A strict-correlation bound on the ground state of five electrons hopping on 9 sites of a simple cubic lattice

A finite lattice model has five spin-polarized electrons, at most one per site. The sites are A (2,0,0), B (0,0,1), C (1,0,1), D (2,0,1), E (3,0,1), F (1,1,1), G (1,2,1), H (2,0,2), J (2,0,3). The softened Coulomb pair energy 300/√(r² + 4) is rounded to w = 134, 122, 113, 106, 100, 95, 87, 83 at squared distances r² = 1, 2, 3, 4, 5, 6, 8, 9. An attraction −w to E (−190 on the site itself) gives the rounded site energies v = A −122, B −83, C −106, D −134, E −190, F −100, G −87, H −122, J −100. With n_i counting the particles on site i, the Hamiltonian is Ĥ = T + Σ v_i n_i + W, where W is the total repulsion and T hops with amplitude −t = −8 along the bonds AD, BC, CD, CF, DE, DH, FG, HJ. E₀ is its lowest eigenvalue.

Bounds are rounded outwards (lower ones down, upper ones up). Gaps come from the printed numbers.

The pair energies are
    B   C   D   E   F   G   H   J
A 100 122 134 122 113  95 106  83
B     134 106  83 122 100 100  87
C         134 106 134 106 122 100
D             134 122 100 134 106
E                 100  87 122 100
F                     134 113  95
G                          95  83
H                             134

Upper bounds. Without hopping, the best configuration (list of occupied sites) is ABEGJ, with repulsion 100 + 122 + 95 + 83 + 83 + 100 + 87 + 87 + 100 + 83 = 940 and site energy −582, so E₀ ≤ 358. A trial vector from diagonalizing 126 states gives E₀ ≤ 351.4827, with ⟨n⟩ = A 0.95, B 0.96, C 0.04, D 0.06, E 1.00, F 0.02, G 0.98, H 0.03, J 0.97 (rounding makes them total 5.01). Gaps are relative to the 6.5173 that hopping gains.

Lower bounds. For any potential u, Ĥ = (T + Σ (v_i + u_i) n_i) + (W − Σ u_i n_i). The first part describes free fermions, and is at least the sum of its lowest filled levels, which are rounded down here. The second is classical, and is at least its minimum over the 126 configurations.
1. Take u = 0. The filled levels sum to −191.1733 − 141.4840 − 123.5609 − 118.1197 − 110.9557 = −685.2936. The classical minimum is 940, at ABEGJ. So E₀ ≥ 254.7064 (gap 1485%).
2. Take u = −v, which leaves bare hopping. The filled levels sum to −17.9759 − 11.3138 − 6.4156 − 4.4397 + 0.0000 = −40.1450. The classical minimum is 940 − 582 = 358, at ABEGJ. So E₀ ≥ 317.8550 (gap 516%).
3. Take the mean field of the trial occupations, Σ_{j≠i} w_ij ⟨n_j⟩, rounded and shifted: u = (50, 18, 206, 216, 36, 204, 10, 197, 0). The filled levels sum to −154.2724 − 100.3657 − 77.3537 − 72.4146 − 65.3888 = −469.7952. The classical minimum is 1234 − 873 = 361, at ACDFH (tied with CDFGH). So E₀ ≥ −108.7952 (gap 7062%).
4. Maximize over u, which is Kohn–Sham theory with the strictly correlated functional, and round: u = (39, 0, 64, 85, 31, 69, 4, 73, 3). The filled levels sum to −159.5893 − 98.3358 − 85.1602 − 84.4730 − 84.1041 = −511.6624. The classical minimum is 994 − 131 = 863, at ABDGJ (tied with ABEFJ, ABEGH, ABEGJ, ACEGJ, ACGHJ, AFGHJ and BDEGJ). So E₀ ≥ 351.3376 (gap 2.2%).

Before u is rounded, mixtures of the free ground states and of the classical minima share one density, A 0.94, B 0.96, C 0.04, D 0.06, E 1.00, F 0.02, G 0.98, H 0.03, J 0.97 (uncertified). The determinant of the filled levels is itself a trial state, with energy at most 351.6. The gap of 0.1451 has two sources: the trial vector lies 0.0441 above step 4's sum of levels and 0.1010 above its classical minimum. Eight of the vector's likeliest configurations are
configuration | repulsion W | Σu | W − Σu above its minimum | probability
ABEGJ | 940 | 77 | 0 | 0.864
BDEGJ | 986 | 123 | 0 | 0.046
ACEGJ | 1004 | 141 | 0 | 0.033
ABEGH | 1010 | 147 | 0 | 0.023
ABEFJ | 1005 | 142 | 0 | 0.020
ABDGJ | 994 | 131 | 0 | 0.0044
CDEGJ | 1056 | 187 | 6 | 0.0015
BDEGH | 1061 | 193 | 5 | 0.0011

Changing the hopping, with u optimized anew and each gap relative to that hopping's gain:
t | E₀ ≥, with u = 0 | E₀ ≥, best u | E₀ ≤ | gap
3 | 263.9 | 357.07124 | 357.07457 | 0.36%
8 | 254.7 | 351.3376 | 351.4827 | 2.2%
30 | 172.0 | 279.13 | 283.38 | 5.7%
80 | −70.3 | 49.07 | 55.47 | 2.1%
300 | −1168.5 | −1041.54 | −1033.91 | 0.55%